Ternary alloy on the diamond lattice: how to share the energy among clusters

The infinite diamond lattice has sites (0,0,0), (1,1,1), repeated with periods (2,2,0), (2,0,2) and (0,2,2), with metric R² = x² + y² + z². Each site holds an atom X, Y or Z. An X or Y has the energy −μ, and a pair of them has V, labelled by its symmetry class and species. Z has no energy.

class | R² | example | pairs per site
1 | 3 | (0,0,0) to (1,1,1) | 2
2 | 8 | (0,0,0) to (2,2,0) | 6

Bound the ground-state energy per site, E₀, for (V₁_XX, V₁_YY, V₁_XY, V₂_XX, V₂_YY, V₂_XY, μ_X, μ_Y) = (5, 5, 1, 1, 1, 1, 4, 4), (8, 4, −5, 1, 5, 1, 28, 19) and (10, 4, 10, 3, 2, −1, 11, 19).

With θ and P the fractions of sites and of ordered pairs that hold those species, the energy per site is E = 2V₁_XX P₁_XX + 2V₁_YY P₁_YY + 4V₁_XY P₁_XY + 6V₂_XX P₂_XX + 6V₂_YY P₂_YY + 12V₂_XY P₂_XY − μ_X θ_X − μ_Y θ_Y. If a cluster's energy ε averages to E over its symmetry images, then E₀ ≥ min ε. Equal shares divide each coefficient by the number of such terms in the cluster. Optimized shares, from a linear program, move weight between terms that are congruent under the lattice's symmetries. Consistent marginals also allow differences of congruent products that are not in H, which average to zero too. Every bound is checked exactly on all states. The clusters need not be nested, and a site's letter also stands for its value.

sites | cluster | terms in θ_X, θ_Y, P₁_XX, P₁_YY, P₁_XY, P₂_XX, P₂_YY, P₂_XY | states up to symmetry
5 | a (0,0,0), b (2,2,0), c (1,1,1), d (2,0,2), e (0,2,2) | 5, 5, 4, 4, 8, 6, 6, 12 | 45
6 | a (1,−1,−1), b (2,−2,0), c (0,0,0), d (3,−1,1), e (1,1,1), f (2,0,2) | 6, 6, 6, 6, 12, 6, 6, 12 | 92
8 | a (1,−1,−1), b (−1,1,−1), c (0,0,0), d (2,2,0), e (−1,−1,1), f (1,1,1), g (2,0,2), k (0,2,2) | 8, 8, 7, 7, 14, 12, 12, 24 | 771

For (5, 5, 1, 1, 1, 1, 4, 4), take species Y at (3,1,3); species X at (0,0,0); otherwise species Z, with periods (4,0,0), (0,4,0), (0,0,4) (8-site cell). Its moments (θ_X, θ_Y, P₁_XX, P₁_YY, P₁_XY, P₂_XX, P₂_YY, P₂_XY) are (1/8, 1/8, 0, 0, 1/32, 0, 0, 0), so E₀ ≤ −7/8. The table gives a lowest state of each cluster under equal shares, and its lower bounds. Gaps, in brackets, are relative to the ordering energy (a uniformly random configuration’s energy minus this one’s), 8/3 + 7/8 = 85/24. Consistent marginals gain nothing over optimized shares on these clusters. An entry “same” repeats the bound to its left.

sites | lowest state | equal | optimized
5 | ZZXZY | −11/10 (6.4%) | −7/8
6 | ZZXXZZ | −4/3 (13%) | same
8 | ZZZZXZZX | −1 (3.5%) | −7/8

So E₀ = −7/8. On 5 sites equal shares pick ZZXZY, which, averaged over the cluster's symmetries, gives ⟨cˣ⟩ = 1 but ⟨aˣ⟩ = 0 (aˣ is 1 if a holds X, and otherwise 0), although these are congruent.

For (8, 4, −5, 1, 5, 1, 28, 19), take species Y where y ≡ 0 mod 4; species Z for 2; otherwise species X (4-site cell). Its moments are (1/2, 1/4, 0, 0, 1/4, 1/2, 1/12, 0), so E₀ ≤ −73/4. Gaps, in brackets, are relative to the ordering energy, −89/9 + 73/4 = 301/36. Consistent marginals gain nothing over optimized shares on these clusters.

sites | lowest state | equal | optimized
5 | XXYXX | −151/5 (143%) | −128/7 (0.43%)
6 | XXYYXX | −61/3 (25%) | same
8 | XXYXXYXX | −761/28 (107%) | −128/7 (0.43%)

So −128/7 ≤ E₀ ≤ −73/4. On 5 sites equal shares pick XXYXX, which gives ⟨aˣcʸ⟩ = 1 but ⟨aʸcˣ⟩ = 0.

For (10, 4, 10, 3, 2, −1, 11, 19), take species X where 5x + z ≡ 0 mod 12; species Y for 2, 10; otherwise species Z (12-site cell). Its moments are (1/6, 1/3, 0, 1/12, 0, 1/36, 1/12, 1/9), so E₀ ≤ −22/3. Gaps, in brackets, are relative to the ordering energy, −4/9 + 22/3 = 62/9. Consistent marginals gain nothing over optimized shares on these clusters.

sites | lowest state | equal | optimized
5 | XXZYY | −11 (53%) | −67/9 (1.6%)
6 | ZXYZYY | −26/3 (19%) | same
8 | XYZXYZYY | −49/4 (71%) | −67/9 (1.6%)

So −67/9 ≤ E₀ ≤ −22/3.

The linear programs for the two largest clusters took 0.04 s on 6 sites and 0.3 s on 8 sites.